A Delsarte–Yudin test of the axes through the 3-element subsets of 11 objects as a ground state of 1/(r² + 1) on ℝP⁹

N = 165 undirected axes in ℝ¹⁰ act as classical particles. Two at an angle θ have the distance r = sin θ. The energy E sums 1/(r² + 1) over all 13530 pairs, and E₀ is its minimum. The candidate is the axes through the vectors in ℝ¹¹ with 3 entries 8 and 8 entries −3, normalized, in the hyperplane of zero sum.

Bounds are rounded outwards (lower ones down, upper ones up). Unlike other decimals, differences from a bound (also as percentages) use its printed value.

Each has squared length 264. Moving j of the positive entries, in C(3, j) C(8, j) ways, lowers the dot product by 121j, so the inner product of the unit vectors is 1 − (11/24)j. For axes these inner products are squared.

With t = cos²θ, a pair has f(t) = 1/(2 − t). The zonal polynomials of ℝP⁹ are P₁ = (10t − 1)/9, P₂ = (56t² − 24t + 1)/33, P₃ = (1344t³ − 1120t² + 210t − 5)/429, P₄ = (8448t⁴ − 10752t³ + 4032t² − 448t + 7)/1287, P₅ = (36608t⁵ − 63360t⁴ + 36960t³ − 8400t² + 630t − 7)/2431, … Decimals are calculated from unrounded values, and then rounded.
t | partners n | f | P₁ | P₂ | P₃ | P₄ | P₅
1/144 | 84 | 144/287 | −67/648 | 197/7776 | −391/46656 | 15973/5038848 | −0.0012414
9/64 | 56 | 64/119 | 13/288 | −59/1536 | 2279/159744 | −0.0022240 | −0.0018518
169/576 | 24 | 576/983 | 557/2592 | −4603/124416 | −0.013647 | 0.010634 | −0.00069603
So E/N = ½ Σ n f = 29573536/685151. The candidate's structure factors S_k = 1 + Σ n P_k are S₁ = 0, S₂ = 77/864, S₃ = 68959/89856, S₄ = 1.3970, S₅ = 0.77532, so it's a 1-design. Any configuration's S_k are sums of squares, and for h = Σ c_k P_k,
2E/N = 165c₀ − h(1) + Σ n (f − h) + Σ_(k≥1) c_k S_k.
A bound needs h ≤ f and c₁, c₂, … ≥ 0.

Interpolating f at its own 1/144, 1/144, 9/64, 9/64, 169/576, 169/576 gives Newton coefficients 144/287, 20736/82369, 0.13539237, 0.072816067, 0.0426674, 0.025001447, and h = 0.5288447 + 0.28853028 P₁ + 0.1200415 P₂ + 0.040981423 P₃ + 0.010850644 P₄ + 0.0016602523 P₅. It proves E₀/N ≥ 43.13423, and misses the candidate by (c₂S₂ + c₃S₃ + c₄S₄ + c₅S₅)/2 ≈ 0.0293.

In an ideal 2-design, the 164 partners would have Σt = 31/2, Σt² = 25/8. Radau quadrature puts them at 0 and the root of 124t − 25, that is at 0, 0.2016, with weights 87.12, 76.88. Let h touch f nearby. The divided differences of f at 0, 1/5, 1/5 are
order 0: 1/2, 5/9, 5/9
order 1: 5/18, 25/81
order 2: 25/162
Newton's products expand as
t = 1/10 + (9/10) P₁
t(t − 1/5) = 1/200 + (36/175) P₁ + (33/56) P₂
So h = 685/1296 + (71/252) P₁ + (275/3024) P₂. The slack f − h = (25/162)t(t − 1/5)²/(2 − t) is nonnegative on [0, 1). Hence E₀/N ≥ (165c₀ − h(1))/2 = (165 × 685/1296 − 73/81)/2, and
43.15470 ≤ E₀/N ≤ 43.16354.

These bounds differ by 0.00884, which is 4.4% of the 0.202 saved over random positions. Of the slack, 9.5% comes from t = 1/144, 13.1% from t = 9/64, 31.5% from t = 169/576 and 45.9% from S₂. The candidate is not a ground state: numerical descent reaches a verified E/N ≤ 43.15822, which is below the candidate's E/N by 0.00531, or 60% of the gap. So 43.15470 ≤ E₀/N ≤ 43.15822.

Lower degrees give 43.03 (degree 1, contacts at 0.095).